Hydrogen in a hard sphere with an electric field and a magnetic field

In atomic units and without spin, H = ½(p + A)² − 1/r + 0.09z, with A = 0.1(−y, x, 0), in the continuum ball r < 4, with ψ = 0 at its wall. Enclose E, the lowest level with L_z = −2. Levels are counted within that sector.

Bounds are rounded outwards (lower ones and floors down, upper ones up). Gaps come from the printed numbers.

Split off U = 0.09z + 0.005(x² + y²), which is at least −0.36 in the ball. The rest, including 0.1L_z, separates, and local energies bound its first levels:
level | orbital | at least | with U = −0.36
1 | 3d | 0.4213 | 0.0613
2 | 4f | 0.9430 | 0.5830
3 | 5g | 1.5299 | 1.1699

Try f = r²(4 − r)Y(2, −2), where Y(ℓ, m) are normalized spherical harmonics with Condon–Shortley signs.
  zY(2, −2) = r[(√7/7)Y(3, −2)], and ⟨r⟩ = 14/5.
  (x² + y²)Y(2, −2) = r²[(6/7)Y(2, −2) − (2√3/21)Y(4, −2)], and ⟨r²⟩ = 448/55.
With ⟨½p²⟩ = 9/8 and ⟨1/r⟩ = 3/8, E ≤ 1.125 − 0.375 − 0.2 + 48/1375 ≤ 0.5850, and the variance is 0.5951. Temple's bound E ≥ ⟨H⟩ − variance/(ρ − ⟨H⟩) needs a floor ρ under level 2 but above ⟨H⟩, and 0.5830 is too low.

To raise it, replace U by sU − 0.36(1 − s), so that every level rises with s. A floor ρ for one level then stays valid at larger s. There, each negative root of (H − ρ)v = μ(H − ρ)²v in a basis gives a floor ρ + 1/μ for one of the levels below (Lehmann). With 105 polynomials, and each s chosen beforehand from their Ritz values:
s | floor used | new floors, from level 1 | seconds, given the matrices
1 | 1.1699 for level 3 | 0.4348, 0.9618 | 0.005
With ρ = 0.9618 as the floor for level 2, the single function f gives about 0.58491 − 0.5951/0.3769, so E ≥ −1.0. Four orthogonal functions, each normalized, do better:
function | row of H | row of H² | coefficient
r²(4 − r)Y(2, −2) | 0.5849, 0.5102, 0.0971, 0 | 0.93727, 2.98992, 0.19241, 0.13598 | 100
r²(4 − r)(r − 14/5)Y(2, −2) | 0.5102, 2.3845, 0.0351, 0.0844 | 2.98992, 12.61777, 0.24821, 0.60560 | −23
r³(4 − r)Y(3, −2) | 0.0971, 0.0351, 1.2058, 0.7898 | 0.19241, 0.24821, 3.04124, 7.66427 | −11
r³(4 − r)(r − 3)Y(3, −2) | 0, 0.0844, 0.7898, 3.6183 | 0.13598, 0.60560, 7.66427, 29.52408 | 3
That mixture has ⟨H⟩ ≈ 4682.3136/10659 ≈ 0.4393, ⟨H²⟩ ≈ 2122.04073/10659 ≈ 0.19908 and variance 0.00610, so 0.427 ≤ E ≤ 0.440.

Lehmann's lower bound is Temple's for the best mixture. Here it and Ritz's upper bound use polynomials in r, x, y and z that vanish at the wall, and Δ ≈ 0.527 is the distance to level 2.
degree | functions | Lehmann from 0.5830 | Lehmann from 0.9618 | Ritz | gap/Δ | seconds, given the matrices
3 | 1 | no bound | −1.0 | 0.6 | 3.0 | 0.003
4 | 3 | 0.363 | 0.427 | 0.441 | 0.027 | 0.004
5 | 6 | 0.421 | 0.4323 | 0.4353 | 0.0057 | 0.005
6 | 10 | 0.4338 | 0.43474 | 0.43488 | 2.7e-4 | 0.003
7 | 15 | 0.434804 | 0.4348488 | 0.4348526 | 7.2e-6 | 0.005
9 | 28 | 0.434851914 | 0.434851956 | 0.434851972 | 3.0e-8 | 0.005

The best function has ⟨z⟩ ≈ −0.325 (f has 0) and ⟨x² + y²⟩ ≈ 5.58 (f has 6.98), and its largest weights are 0.9721 on Y(2, −2), 0.0274 on Y(3, −2), 4.6e-4 on Y(4, −2) and 4.9e-6 on Y(5, −2) (uncertified).

Scaling the applied fields:
factor | steps in s | level 2's floor before | after | lower | upper
0.1 | 0 | 1.0870 | 1.0870 | 0.601492 | 0.601493
0.3 | 1 | 0.9750 | 1.0847 | 0.562588 | 0.562589
0.7 | 1 | 0.7510 | 1.0122 | 0.488023 | 0.488024
1 | 1 | 0.5830 | 0.9618 | 0.434851 | 0.434852
1.3 | 1 | 0.4150 | 0.9146 | 0.383914 | 0.383915